Borromean windows of AABC and its parts, in Gaussian wells

Particles move in the three-dimensional continuum at zero total momentum, with H = Σkᵢpᵢ² + gΣxᵢⱼ v(rᵢⱼ), p = −i∇ and v(r) = −exp(−r²). Here k = ħ²/2m is 1 for A, 1 for B and 1/4 for C, and x is 0.5 for AA, 1 for AB, 0.62 for AC and 0.62 for BC. Like particles are bosons. For AAB, AAC, ABC and AABC, numbered as written, bound the critical g above which H has negative spectrum. Which can be bound while none of their parts is?

Bounds are rounded outwards (lower ones down, upper ones up), which can only narrow a proved window. The table's ratios come from the printed bounds, and are also rounded outwards.

Counting nodes at zero energy shows that p² + gv first binds at g₀ ∈ [2.684, 2.6841]. So a pair binds at g₀(kᵢ + kⱼ)/x, which is in [10.736, 10.737] for AA, [5.368, 5.369] for AB, [5.411, 5.412] for AC and [5.411, 5.412] for BC.
If the kinetic energy T is at least Σaᵢⱼpᵢⱼ², with each pᵢⱼ conjugate to rᵢⱼ, then H ≥ 0 for g ≤ g₀ min(a/x). The naive shares (kᵢ + kⱼ)/(number of bodies − 1) drop each pair's overall motion, and Hall and Post's (kᵢ + kⱼ)(mᵢ + mⱼ)/Σm do not. Better still, take a simplex with squared edges Dᵢⱼ, put (Dⱼₗ − Dᵢₗ)/2Dᵢⱼ of each spectator's pₗ into pᵢⱼ, match T whenever pᵢ = −pⱼ and the rest vanish, and tune D until a is nearly proportional to x. Shares and their equations are exact rationals, used unrounded, and decimals of a/x are rounded down. In the other direction, a trial state has negative energy above g = ⟨T⟩/⟨−Σxv⟩.

AAB. For AA and AB, the naive a/x = (2, 1) gives 2.684, and Hall and Post's (8/3, 4/3) gives 3.578. Edges D₁₂ = 26 and D₁₃ = 21 give p₁₂ = (p₁ − p₂)/2 and p₁₃ = (p₁ − p₃)/2 − (5/42)p₂. Matching needs
a₁₂ + (338/441) a₁₃ = 2
(1/4) a₁₂ + (505/441) a₁₃ = 2
so T = (668/841) p₁₂² + (1323/841) (p₁₃² + p₂₃²). Now a/x ≥ (1.588, 1.573), and nothing binds up to 4.221. A Gaussian with ⟨r²⟩ ≈ (3.56, 2.90) has ⟨T⟩ ≤ 2.943 and ⟨Σxv⟩ ≤ −0.4786, so its energy is negative from g = 6.150.

AAC. For AA and AC, the naive a/x = (2, 1.008) gives 2.705, and Hall and Post's (4/3, 1.680) gives 3.578. Edges D₁₂ = 34 and D₁₃ = 22 give p₁₂ = (p₁ − p₂)/2 and p₁₃ = (p₁ − p₃)/2 − (3/11)p₂. Matching needs
a₁₂ + (289/242) a₁₃ = 2
(1/4) a₁₂ + (509/484) a₁₃ = 5/4
so T = (197/243) p₁₂² + (242/243) (p₁₃² + p₂₃²). Now a/x ≥ (1.621, 1.606), and nothing binds up to 4.310. A Gaussian with ⟨r²⟩ ≈ (4.20, 2.77) has ⟨T⟩ ≤ 2.056 and ⟨Σxv⟩ ≤ −0.3260, so its energy is negative from g = 6.307.

ABC. For AB, AC and BC, the naive a/x = (1, 1.008, 1.008) gives 2.684, and Hall and Post's (2/3, 1.680, 1.680) gives only 1.789. Edges D₁₂ = 31, D₁₃ = 24 and D₂₃ = 24 give p₁₂ = (p₁ − p₂)/2, p₁₃ = (p₁ − p₃)/2 − (7/48)p₂ and p₂₃ = (p₂ − p₃)/2 − (7/48)p₁. Matching needs
a₁₂ + 0.4171 a₁₃ + 0.4171 a₂₃ ≈ 2
(1/4) a₁₂ + a₁₃ + 0.1254 a₂₃ ≈ 1.25
(1/4) a₁₂ + 0.1254 a₁₃ + a₂₃ ≈ 1.25
so T ≈ 1.318 p₁₂² + 0.8180 p₁₃² + 0.8180 p₂₃². Now a/x ≥ (1.317, 1.319, 1.319), and nothing binds up to 3.534. A Gaussian with ⟨r²⟩ ≈ (3.45, 2.75, 2.75) has ⟨T⟩ ≤ 2.198 and ⟨Σxv⟩ ≤ −0.4266, so its energy is negative from g = 5.153.

AABC. For AA, AB, AC and BC, the naive a/x = (4/3, 2/3, 0.6720, 0.6720) gives 1.789, and Hall and Post's (8/7, 4/7, 1.440, 1.440) gives only 1.533. Edges D₁₂ = 121, D₁₃ = 104, D₁₄ = 82 and D₃₄ = 73 give p₁₂ = (p₁ − p₂)/2, p₁₃ = (p₁ − p₃)/2 − (17/208)p₂ − (9/208)p₄, p₁₄ = (p₁ − p₄)/2 − (39/164)p₂ − (31/164)p₃ and p₃₄ = (p₃ − p₄)/2 − (11/73)(p₁ + p₂). Matching needs
a₁₂ + 0.6768 a₁₃ + 1.0887 a₁₄ ≈ 2
(1/4) a₁₂ + 1.1749 a₁₃ + 0.4771 a₁₄ + 0.4234 a₃₄ ≈ 2
(1/4) a₁₂ + 0.2966 a₁₃ + 1.0687 a₁₄ + 0.1220 a₃₄ ≈ 1.25
0.4172 a₁₃ + 0.1934 a₁₄ + a₃₄ ≈ 1.25
so T ≈ 0.5485 p₁₂² + 1.072 (p₁₃² + p₂₃²) + 0.6669 (p₁₄² + p₂₄²) + 0.6738 p₃₄². Now a/x ≥ (1.097, 1.071, 1.075, 1.086), and nothing binds up to 2.874. A Gaussian with ⟨r²⟩ ≈ (3.89, 3.36, 2.71, 2.47) has ⟨T⟩ ≤ 3.476 and ⟨Σxv⟩ ≤ −0.8241, so its energy is negative from g = 4.218.

Sums of correlated Gaussians (their number and time in brackets) give upper bounds. The last column is the critical g relative to the g at which one of the cluster's pairs first binds, so it is at most 1.
cluster | critical g ≥ | ≤, small basis | ≤, large basis | ratio
AAB | 4.221 | 4.964 (8, 0.2 s) | 4.937 (32, 1.4 s) | [0.786, 0.920]
AAC | 4.310 | 5.065 (8, 0.2 s) | 5.038 (32, 1.4 s) | [0.796, 0.932]
ABC | 3.534 | 4.267 (8, 0.1 s) | 4.224 (32, 0.7 s) | [0.658, 0.787]
AABC | 2.874 | 3.660 (10, 0.3 s) | 3.635 (48, 5.7 s) | [0.535, 0.678]
AAB is bound with no bound part for 4.937 < g ≤ 5.368. AAC is bound with no bound part for 5.038 < g ≤ 5.411. ABC is bound with no bound part for 4.224 < g ≤ 5.368. AABC has negative spectrum before any pair does, but ABC is only excluded up to 3.534, so which of them binds first is undecided.